Exactly solvable pieces for the spin-1 Heisenberg model on a modulated checkerboard lattice, J = (1, 1/2, 1/3, 1)

Spins 1 sit on an infinite checkerboard lattice with a periodic pattern of couplings. Its 2D cell has four sites (A1 to A4), and A2(−1,0) is A2 shifted by (−1,0) cells. Each cell's twelve bonds form four symmetry classes:
class 1, J₁ = 1: A1–A4, A2–A3 (making dimers)
class 2, J₂ = 1/2: A1–A2, A1–A3, A2–A4, A3–A4 (making squares)
class 3, J₃ = 1/3: A1–A2(−1,0), A1–A3(0,−1), A2–A4(0,−1), A3–A4(−1,0) (making squares)
class 4, J₄ = 1: A1–A4(−1,−1), A2–A3(1,−1) (making dimers)
H = Σ J Sᵢ·Sⱼ counts each bond once, with ħ = 1. Bound the ground-state energy per site, e.

Decimal bounds are rounded outwards (lower ones down, upper ones up). Gaps and percentages come from the printed numbers.

Let cₖ be the mean of ⟨S·S⟩ over class k. The classes have 1/2, 1, 1 and 1/2 bonds per site, so e = (1/2)c₁ + (1/2)c₂ + (1/3)c₃ + (1/2)c₄. An operator inequality on a small piece, averaged over its symmetry copies, constrains c₁, c₂, c₃ and c₄ in any state. Minimizing e under such constraints gives a lower bound. A piece's sites are numbered as listed, and a sum of spins shares its letter with its quantum number.

Single bonds allow −2 ≤ c₁, c₂, c₃, c₄ ≤ 1, so e ≥ −11/3, with the optimum c = (−2, −2, −2, −2).

Stars.
(a) On the three-arm star {A1, A4, A2(−1,0), A4(−1,−1)}, K = S₂+S₃+S₄ and T = S₁+K give S₁·K = (1/2)T(T+1) − (1/2)K(K+1) − 1, with minimum −4 at (K, T) = (3, 2) (next −3 at (2, 1), then −2 at (1, 0)). Its bonds 1–2 (class 1), 1–3 (class 3) and 1–4 (class 4) give c₁ + c₃ + c₄ ≥ −4, which the last optimum's −6 violates.
(b) On the four-arm star {A1, A2, A3, A4, A4(−1,−1)}, K = S₂+S₃+S₄+S₅ and T = S₁+K give S₁·K = (1/2)T(T+1) − (1/2)K(K+1) − 1, with minimum −5 at (K, T) = (4, 3) (next −4 at (3, 2), then −3 at (2, 1)). Its bonds 1–4 (class 1), 1–2, 1–3 (class 2) and 1–5 (class 4) give c₁ + 2c₂ + c₄ ≥ −5, which the last optimum's −8 violates.
(c) The four-arm star {A1, A4, A2(−1,0), A3(0,−1), A4(−1,−1)} has the levels of (b). Its bonds 1–2 (class 1), 1–3, 1–4 (class 3) and 1–5 (class 4) give c₁ + 2c₃ + c₄ ≥ −5, which the last optimum's −8 violates.
By (a), (b) and (c), e = (1/6)(c₁ + c₃ + c₄) + (1/4)(c₁ + 2c₂ + c₄) + (1/12)(c₁ + 2c₃ + c₄) ≥ −2/3 − 5/4 − 5/12 = −7/3, now at c = (−1, −1, −1, −2).

Simplices.
(d) On the tetrahedron {A1, A2(−1,0), A3(0,−1), A4(−1,−1)}, T = S₁+S₂+S₃+S₄ gives S₁·S₂ + S₁·S₃ + S₁·S₄ + S₂·S₃ + S₂·S₄ + S₃·S₄ = (1/2)T(T+1) − 4, with minimum −4 at T = 0 (next −3 at 1, then −1 at 2). Its bonds 1–2, 1–3, 2–4, 3–4 (class 3) and 1–4, 2–3 (class 4) give 4c₃ + 2c₄ ≥ −4, which the last optimum's −8 violates.
(e) The tetrahedron {A1, A2, A3, A4} has the levels of (d). Its bonds 1–4, 2–3 (class 1) and 1–2, 1–3, 2–4, 3–4 (class 2) give 2c₁ + 4c₂ ≥ −4, which the last optimum's −6 violates.
The new optimum also rests on a piece of an earlier kind.
(f) On the two-arm star {A1, A4, A4(−1,−1)}, K = S₂+S₃ and T = S₁+K give S₁·K = (1/2)T(T+1) − (1/2)K(K+1) − 1, with minimum −3 at (K, T) = (2, 1) (next −2 at (1, 0), then −1 at (1, 1) and (2, 2)). Its bonds 1–2 (class 1) and 1–3 (class 4) give c₁ + c₄ ≥ −3, which the last optimum's −3 just meets.
By c₄ ≥ −2, (f), (d) and (e), e = (1/12)c₄ + (1/4)(c₁ + c₄) + (1/12)(4c₃ + 2c₄) + (1/8)(2c₁ + 4c₂) ≥ −1/6 − 3/4 − 1/3 − 1/2 = −7/4, now at c = (−1, −1/2, 0, −2).

Complete multipartite pieces gain nothing, as c = (−1, −1/2, 0, −2) still satisfies all 5 inequalities kept for these pieces, which aren't listed here.

Pieces with weighted inner bonds.
(g) On the 5-site piece {A1, A4, A2(−1,0), A3(0,−1), A4(−1,−1)}, K = S₃+S₄+S₅, L = S₂+K and T = S₁+L give S₁·L + S₃·S₄ + S₃·S₅ + S₄·S₅ = (1/2)T(T+1) − (1/2)L(L+1) + (1/2)K(K+1) − 4, with minimum −5 at (K, L, T) = (0, 1, 0) and (1, 2, 1) (next −4). Its bonds 1–2 (class 1), 1–3, 1–4, 3–5, 4–5 (class 3) and 1–5, 3–4 (class 4) give c₁ + 4c₃ + 2c₄ ≥ −5, which the last optimum's −5 just meets.
(h) On the 5-site piece {A1, A4(−1,−1), A2, A3, A4}, K = S₃+S₄+S₅, L = S₂+K and T = S₁+L give 2S₁·L + S₃·S₄ + S₃·S₅ + S₄·S₅ = T(T+1) − L(L+1) + (1/2)K(K+1) − 5, with minimum −8 at (K, L, T) = (1, 2, 1) and (2, 3, 2) (next −7 at (0, 1, 0) and (3, 4, 3)). Its bonds 1–5, 3–4 (class 1), 1–3, 1–4, 3–5, 4–5 (class 2) and 1–2 (class 4), counted with their weights, give 3c₁ + 6c₂ + 2c₄ ≥ −8, which the last optimum's −10 violates.
By (f), (g) and (h), e = (1/6)(c₁ + c₄) + (1/12)(c₁ + 4c₃ + 2c₄) + (1/12)(3c₁ + 6c₂ + 2c₄) ≥ −1/2 − 5/12 − 2/3 = −19/12, now at c = (−1, −1/6, 0, −2).

Trial states give upper bounds.
Put A3 and A4 down and A1 and A2 up in every cell. Then 2 of 2, 2 of 4, 2 of 4 and 2 of 2 bonds are antiparallel, so c = (−1, 0, 0, −1) and e ≤ −1.
On each antiparallel bond of class 1 or 4, with i up and j down, now apply exp(−2iθ SˣᵢSʸⱼ), and write s = sin θ, u = cos θ. These gates commute, and a partner of spin S shortens a site's mean spin by u^(2S). Summing 2S over a site's partners gives m = 4. With g = uᵐ⁻¹, a gated bond's ⟨S·S⟩ is multiplied by gᵢgⱼ + s(gᵢ + gⱼ), and any other's by u^(2S) for each partner that its ends don't share:
  c₁ = −u⁶ − 2su³
  c₂ = 0
  c₃ = 0
  c₄ = −u⁶ − 2su³
At s = 0.27, c ≈ (−1.278896, 0, 0, −1.278896) and e ≤ −1.2788.
Or isolate the bonds {A1, A4} and {A2, A3}, repeated in every cell. Rotation-averaged ground states make all other bonds vanish. So e ≤ (−2 × 2)/4 = −1.

Each row keeps the pieces above it, except in the last column. Gaps run from the exact fractions above to the −1.2788 of the gated state, relative to its magnitude.
pieces added | inequalities kept for these pieces (the strongest for each left side) | e ≥ | gap | e ≥ from these and single bonds
single bonds | 8 | −3.6667 | 187% | −3.6667
stars | 28 | −2.3334 | 82% | −2.3334
simplices | 2 | −1.7500 | 37% | −2.0000
complete multipartite pieces | 5 | −1.7500 | 37% | −2.8334
pieces with weighted inner bonds | 258 | −1.5834 | 24% | −1.6350
The last column also rests on:
  2c₁ + 2c₂ ≥ −6, from equal weights on the square {A1, A2, A3, A4} (opposite corners first)
  2c₃ + 2c₄ ≥ −6, from equal weights on the square {A1, A2(−1,0), A3(0,−1), A4(−1,−1)} (opposite corners first)
  4c₁ − 12c₂ ≥ −8, from weights 2 (1–2, 3–4) and −3 (1–3, 1–4, 2–3, 2–4) on the tetrahedron {A1, A4, A2, A3}
  −12c₃ + 4c₄ ≥ −8, from weights 2 (1–2, 3–4) and −3 (1–3, 1–4, 2–3, 2–4) on the tetrahedron {A1, A4(−1,−1), A2(−1,0), A3(0,−1)}
  2c₁ + 6c₃ + 3c₄ ≥ −8, from weights 2 (1–2, 1–3, 1–4, 1–5) and 1 (3–4, 3–5, 4–5) on the 5-site piece {A1, A4, A2(−1,0), A3(0,−1), A4(−1,−1)}
  for simplices, e = (1/4)c₁ + (1/3)c₄ + (1/12)(4c₃ + 2c₄) + (1/8)(2c₁ + 4c₂) ≥ −1/2 − 2/3 − 1/3 − 1/2 = −2
  for complete multipartite pieces, e = (1/6)c₄ + (1/4)(2c₁ + 2c₂) + (1/6)(2c₃ + 2c₄) ≥ −1/3 − 3/2 − 1 = −17/6
  for pieces with weighted inner bonds, e = (13/1512)(4c₁ − 12c₂) + (5/378)(−12c₃ + 4c₄) + (19/189)(3c₁ + 6c₂ + 2c₄) + (31/378)(2c₁ + 6c₃ + 3c₄) ≥ −13/189 − 20/189 − 152/189 − 124/189 = −103/63
Of the inequalities kept in all rows together, 280 aren't printed above, as no bound in the table needs them.

So −1.5834 ≤ e ≤ −1.2788. The gated state leaves slack 0.4422 in (f), 1.1633 in (g) and 1.6055 in (h). Multiplied by 1/6, 1/12 and 1/12, that is 24%, 32% and 44% of the gap of 0.3046. With e ≤ −1.2788, single bonds and the lettered inequalities force c₁ ≤ 0.219; −0.776 ≤ c₂ ≤ 0.610; −0.707 ≤ c₃ ≤ 0.914; c₄ ≤ −0.086.

Varying J₂ alone also uses:
  c₁ + 4c₂ + 2c₄ ≥ −7, from weights 2 (1–2, 1–3, 1–4) and 1 (3–4) on the tailed triangle {A1, A4(−1,−1), A2, A3}
  2c₁ + 6c₃ + 3c₄ ≥ −8, as above
  c₁ + 4c₂ + 6c₃ + 3c₄ ≥ −9, from weights 2 (1–2, 1–3, 1–4, 1–5, 1–6) and 1 (2–3, 4–5, 4–6, 5–6) on the 6-site piece {A1, A2, A3, A2(−1,0), A3(0,−1), A4(−1,−1)}
The bound is then a broken line:
J₂ | optimal c | e ≥
0 to 1/3 | (−2, 0, −1/6, −1) | −14/9
1/3 to 1 | (−1, −1/6, 0, −2) | −3/2 − (1/6)J₂
1 to 7/6 | (1/3, −5/6, 0, −2) | −5/6 − (5/6)J₂
7/6 to 2 | (1, −3/2, −1/6, −1) | −1/18 − (3/2)J₂